Weighted cluster bounds for the ionic Hubbard model on the body-centred cubic lattice at n = 1

Spin-½ electrons move on an infinite three-dimensional lattice with sites A and B in each cell. Each cell's bonds, with the far end's cell offset in brackets, are A–B, B–A(1,0,0), B–A(0,1,0), B–A(0,0,1), B–A(1,1,0), B–A(1,0,1), B–A(0,1,1), B–A(1,1,1). Each site has eight bonds.

  H = −Σ_bonds t T_ij + Σ_sites [(U/2) q_i² + ε q_i],

with T_ij = Σ_σ (c†_iσ c_jσ + h.c.) and q_i = n_i − 1. Here t = 1 and U = 10; ε = 1 on A; ε = −1 on B. There is n = 1 electron per site, and e is the ground-state energy per site. How well do clusters of 2 to 9 sites, and stars, bound e from below?

Bounds are rounded outwards (lower ones down, upper ones up), and levels are rounded down unless marked “about”. Unless stated otherwise, gaps and percentages come from the printed numbers.

Single bonds. Sharing each site's terms equally among its bonds writes H as a sum of two-site operators h.
  8 per cell (1 = A, 2 = B): h = −T_12 + 0.625(q_1² + q_2²) + 0.125 q_1 − 0.125 q_2. Its covalent and two ionic singlets form [[0, −√2, −√2], [−√2, 1.5, 0], [−√2, 0, 1]]. With N = 0 to 4 electrons the lowest levels are 1.25, 0.625 − 0.125√65 ≥ −0.3828, −1.4785, 0.625 − 0.125√65 ≥ −0.3828 and 1.25.
A bond holds N = 2 on average, and that level lies on the levels' lower convex hull, so e ≥ 4 × [−1.4785] = −5.9140.

Stars. Give each site its own terms and half of each of its bonds. Its neighbours then enter through a single orbital 2, with hopping ½√(Σt²).
  A: Σt² = 8 × 1², so h = −√2 T_12 + 5 q_1² + q_1, with lowest levels 4, 2 − √6 ≥ −0.4495, −1.3022, 3 − √11 ≥ −0.3167 and 6 for N = 0 to 4.
  B: Σt² = 8 × 1², so h = −√2 T_12 + 5 q_1² − q_1, with lowest levels 6, 3 − √11 ≥ −0.3167, −1.3022, 2 − √6 ≥ −0.4495 and 4 for N = 0 to 4.
So e ≥ [−1.3022 − 1.3022]/2 = −1.3022.

Upper bounds come from trial states. Uncorrelated sites, filled at random so as to minimize just the on-site terms, have energy 0. A Hartree–Fock state (local spins up to 0.44, hardly any net spin) gives e ≤ −0.7061. Separate rods holding 9/16 of the bonds, in matrix-product states of bond dimension 50, give e ≤ −0.4619. A gap is the distance from a lower bound to −0.7061, relative to the energy 0.7061 gained over the uncorrelated sites.

Anderson's clusters. Averaging a ground state over the lattice's symmetries keeps its energy and gives equivalent terms equal means. So if a cluster operator h has the same total coefficient, for each type of term, as one cell of H − μ Σ q_i, then 2e = ⟨h⟩, which is at least the lowest level λ of h over all sectors of particle number and Sᶻ. Each bound has its own best μ, and a cluster's means refer to a mixture of the lowest states of h with the right density. The table gives the lower bound on e when each total is shared equally, and when the shares are optimized. Sites are named by position, so B100 is site B of cell (1,0,0).
row | sites | shape | bonds | largest sector | equal weights | optimized | gap | seconds
(a) | A000 B000 A001 | path | 2 | 9 | −3.8164 | −3.8164 | 440% | 0.1
(b) | B000 A001 B001 A011 | 4-ring | 4 | 36 | −2.6321 | −2.6321 | 273% | <0.1
(c) | A000 B000 A001 A010 | star | 3 | 36 | −2.9765 | −2.9765 | 322% | <0.1
(d) | B000 A001 B001 A011 A101 | three 4-rings | 6 | 100 | −2.0547 | −2.0547 | 191% | <0.1
(e) | A000 B000 A001 A010 A011 | star | 4 | 100 | −2.4918 | −2.4918 | 253% | <0.1
(f) | B000 A001 B001 A011 A101 A111 | six 4-rings | 8 | 400 | −1.7251 | −1.7251 | 144% | 0.3
(g) | A000 B000 A001 A010 A100 A111 | star | 5 | 400 | −2.1651 | −2.1651 | 207% | 0.2
(h) | B000 A001 B001 B010 A011 B011 A111 | eight 4-rings | 10 | 1225 | −1.8004 | −1.6616 | 135% | 1
(i) | A000 B000 A001 A010 A101 A110 A111 | star | 6 | 1225 | −1.9256 | −1.9256 | 173% | 0.5
(j) | B000 B001 B010 A011 B100 A101 A110 A111 | twelve 4-rings | 13 | 4900 | −1.7549 | −1.6698 | 136% | 10
(k) | A000 B000 A001 A010 A011 A100 A101 A110 | star | 7 | 4900 | −1.7406 | −1.7406 | 147% | 1
(l) | A000 B000 A001 A010 A011 A100 A101 A110 A111 | star | 8 | 15876 | −1.5923 | −1.5923 | 126% | 27
With equal weights (g), (h), (i), (j) and (k) each lose to some smaller cluster. No row reaches the star bound.

Number the sites as listed, from 1. Row (h) has bonds 12 15 17 23 35 37 45 47 56 67. In its certificate, at μ = 0.01, h is the sum over rows of the coefficient times the average of the operators.
operators | equal share | mean at equal shares (uncertified) | optimized coefficient, rounded
T_ij, total −8:
  T_12, T_23 | 1/5 | 0.93 | −0.52
  T_15, T_17, T_35, T_37 | 2/5 | 0.49 | −4.15
  T_45, T_47, T_56, T_67 | 2/5 | 0.72 | −3.33
q_i² on A, total 5:
  q_2² | 1/3 | 0.20 | −0.12
  q_5², q_7² | 2/3 | 0.20 | 5.12
q_i² on B, total 5:
  q_1², q_3² | 1/2 | 0.19 | 3.53
  q_4², q_6² | 1/2 | 0.15 | 1.47
q_i on A, total 0.99:
  q_2 | 1/3 | −0.04 | 0.01
  q_5, q_7 | 2/3 | −0.02 | 0.98
q_i on B, total −1.01:
  q_1, q_3 | 1/2 | 0.03 | −0.71
  q_4, q_6 | 1/2 | 0.02 | −0.3
With 0, 1, 2, … electrons the lowest levels are about 10.02, 5.43, 1.40, −0.31, −1.57, −2.60, −3.327, −3.323, −3.323, −2.87, −2.16, −0.99, 0.77, 5.06, 9.98. The proved minimum gives e ≥ −3.3268/2 = −1.6634. A separate certificate, not shown, has less rounded coefficients, and its own minimum over all particle numbers gives −1.6616. Equal weights let ⟨T_12⟩ exceed ⟨T_15⟩ by 0.44, and the optimum brings both to about 0.62.

Reweighting (h) gains 0.1388, or 13% of its gap at equal weights. By the unrounded bounds of separate runs, reweighting only T_ij gives 43% of that gain, only q_i² gives 2% and only q_i gives under 1%. Reweighting all but T_ij gives 4%, all but q_i² gives 43% and all but q_i gives 96%.

The gap 0.9555 of (h) splits among the terms of H by the difference of their uncertified means:
term | coefficient per site | mean in the bound | in the best trial state | part of the gap
T_ij | −4 | 0.61956 | 0.31102 | 1.2342
q_i² on A | 2.5 | 0.19281 | 0.11337 | −0.1986
q_i² on B | 2.5 | 0.14782 | 0.11337 | −0.0861
q_i on A | 0.5 | −0.03486 | −0.02889 | 0.0030
q_i on B | −0.5 | 0.03486 | 0.02889 | 0.0030

Result: −1.3022 ≤ e ≤ −0.7061, a gap of 84%. The lower bound comes from the stars, as worked above.